An exciton in a square quantum well in a magnetic field

An electron and a hole with m_h/m_e = 4 lie between hard walls at z = 0 and 1. With p their relative momentum in the plane and r their distance, H = ½(p + A)² − 0.4∂²/∂z_e² − 0.1∂²/∂z_h² − 1/r, and A = 0.25(−y, x), in effective atomic units. In the continuum, enclose E, the lowest level with L_z = 0 that is even about the midplane, measured from ½π² + 0.25.

Bounds are rounded outwards (lower ones down, upper ones up), with the costs Δ rounded down, and θ and the lowest K up. Percentages come from the printed bounds, and the one after “at most” is rounded up.

With ρ the distance in the plane, 1/r ≤ 1/ρ, and dropping the diamagnetic term gives the two-dimensional level n = 1/2, E ≥ −2 − 0.25, the last term being B(L_z − 1)/2.

Subband n is sin(nπz). The next six pairs of electron and hole subbands of even parity, (1, 3), (2, 2), (1, 5), (2, 4), (3, 1) and (3, 3), cost 8/5, 3, 24/5, 27/5, 32/5 and 8 times ½π² more than the lowest, or at least Δ = 7.89, 14.8, 23.6, 26.6, 31.5 and 39.4. Hydrogen's ground state and the diamagnetic inequality give ⟨1/r⟩ ≤ √(2⟨K⟩) for the whole kinetic energy K. The ratio of that bound to K's excess over the threshold falls as K grows. So in the higher subbands it is greatest at their lowest K, about 13.1, where it's √26.2/7.89 ≤ θ = 0.65. So 0.35Δ is left after the attraction. Let V(ρ) be the elements of 1/r from the lowest subband, with V₁ the diagonal one. Keeping that subband alone, the planar well of depth V₁ bounds E from above. Completing a square with each higher subband's remaining cost gives the deeper well W = V₁ + ΣV²/(0.35Δ), which bounds it from below. The table shows three of the V. Its W sums five, unrounded, and charges the rest of the variance to the sixth Δ.
ρ | 1/ρ | V₁ | V to (1, 3) | V to (2, 2) | V to (1, 5) | variance of 1/r | W | 0.71/ρ + 0.44 + 0.03125ρ²
0.04 | 25.0 | 8.02 | −1.7 | 3.2 | −0.034 | 41 | 13.1 | 18.2
0.06 | 16.7 | 6.84 | −1.3 | 2.5 | −0.034 | 20 | 9.54 | 12.3
0.09 | 11.1 | 5.70 | −0.95 | 1.8 | −0.032 | 8.5 | 6.99 | 8.33
0.1 | 10.0 | 5.41 | −0.87 | 1.6 | −0.032 | 6.7 | 6.45 | 7.54
0.2 | 5.00 | 3.63 | −0.40 | 0.73 | −0.025 | 1.1 | 3.82 | 3.99
0.3 | 3.33 | 2.73 | −0.22 | 0.39 | −0.018 | 0.28 | 2.79 | 2.81
0.5 | 2.00 | 1.82 | −0.082 | 0.14 | −0.0097 | 0.036 | 1.82 | 1.87
0.8 | 1.25 | 1.20 | −0.028 | 0.048 | −0.0040 | 0.0039 | 1.20 | 1.35
1 | 1.00 | 0.971 | −0.015 | 0.027 | −0.0024 | 0.0012 | 0.971 | 1.18
2 | 0.500 | 0.496 | −0.0022 | 0.0038 | −4.0e-4 | 2.5e-5 | 0.496 | 0.920
The last column is proved to exceed W, so E ≥ −0.25 − 0.44 − 0.71²/(2·0.5²) ≥ −1.70. The mean squared separation along z is 1·(1/6 − 1/π²) ≈ 0.0653, so far out V₁ ≈ 1/ρ − 0.0327/ρ³.

Fine staircases put V₁'s level between −1.281 and −1.274, so E ≤ −1.274. All the V² add up to the variance of 1/r in the lowest subband, so W's sum can stop after a few terms, with the remainder charged to the next Δ:
terms | next Δ | lower | gap/binding | seconds
0 | 7.89 | −1.845 | 45% | 0.4
1 | 14.8 | −1.534 | 20% | 0.4
2 | 23.6 | −1.462 | 15% | 0.4
3 | 26.6 | −1.450 | 14% | 0.4
5 | 39.4 | −1.422 | 12% | 0.4
So one subband misses at most 12% of the binding energy, which is taken at the upper bound. The staircases' own error is 4.7% of the last gap.

The one-subband state has ⟨ρ⟩ ≈ 0.775 and ⟨V₁⟩ ≈ 1.76, and ⟨V²⟩/Δ is 0.071/7.89 ≈ 0.0090 for (1, 3), 0.25/14.8 ≈ 0.017 for (2, 2), 1.5e-4/23.6 ≈ 6.4e-6 for (1, 5), 0.026/26.6 ≈ 9.8e-4 for (2, 4) and 0.071/31.5 ≈ 0.0023 for (3, 1) (uncertified).

Scaling the width, with each E measured from its own subband:
width | θ | lower | upper | gap/binding
0.3 | 0.2 | −1.7312 | −1.7182 | 0.76%
0.6 | 0.39 | −1.5149 | −1.4741 | 2.8%
0.8 | 0.52 | −1.4391 | −1.3629 | 5.6%
1 | 0.65 | −1.422 | −1.274 | 12%
1.2 | over 0.75 | not tried | – | –